Where the heavier nuclei go in HeH₅⁶⁺ as a piece of the face-centred cubic lattice

Sites 1–6 are fixed at (0,1,0), (0,1,2), (1,0,0), (1,0,2), (1,1,1) and (2,2,1), in units of 1.4/√2. Arrangement I has He on 1; II has He on 5; III has He on 6. The other sites hold protons. An electron in ℝ³ has H = −½Δ − Σ Zᵢ/rᵢ in atomic units, Zᵢ being the 6 charges and rᵢ its distances to them. How do I, II and III rank by the ground energy E, and by E + U with the nuclear repulsion U?

Bounds are rounded outwards (lower ones down, upper ones up). Differences and the percentage come from the printed bounds.

First, each one's point group, its repulsion, and the upper bound from an atomic orbital exp(−Zᵢrᵢ) on the best site:
I (C₁): U = 9/1.4 + 3/√3.92 + 8/√5.88 is in [11.2429, 11.2430]. Site 1 feels the potential 2/1.4 + 1/1.98 + 2/2.42 ≈ 2.76, and gives E ≤ −4.73.
II (C₂v): U = 12/1.4 + 2/√3.92 + 6/√5.88 is in [12.0559, 12.0560]. Site 5 feels the potential 5/1.4 ≈ 3.57, and gives E ≤ −5.52.
III (C₂v): U = 8/1.4 + 2/√3.92 + 10/√5.88 is in [10.8483, 10.8484]. Site 6 feels the potential 1/1.4 + 4/2.42 ≈ 2.37, and gives E ≤ −4.35.

By Lieb's monotonicity theorem, E can't fall if none of the 15 distances shrinks. No matching of equal nuclei does that for any two of I, II and III.

Write E = −k²/2. Relative to −½Δ + k²/2, each k/rᵢ has the eigenvalue 1/n on the nth shell of Sturmians (hydrogen orbitals with exponent k) about its site. Raising these to 1/(N+1) past shell N can only strengthen the attraction, and dropping them only weaken it, so finite matrices enclose E (Birman–Schwinger). The table has these enclosures, and how many of the 3 pairs they order.
N | I | II | III | by E | by E+U | time
2 | [−6.78, −3.34] | [−6.86, −3.68] | [−6.75, −3.08] | 0 | 0 | 90 ms
4 | [−5.25, −4.71] | [−5.72, −5.30] | [−4.97, −4.50] | 2 | 0 | 0.1 s
6 | [−5.09, −4.94] | [−5.63, −5.51] | [−4.79, −4.66] | 3 | 2 | 0.4 s
8 | [−5.052, −4.985] | [−5.599, −5.546] | [−4.754, −4.697] | 3 | 3 | 2.1 s

With the best bounds above, the differences in E are I − II in [0.49, 0.62] and III − I in [0.23, 0.36]. So II < I < III. The widest enclosure is 8.5% of the least difference between II and III, 0.792. The differences in E + U are I − III in [0.03, 0.17] and II − I in [0.19, 0.32]. So III < I < II.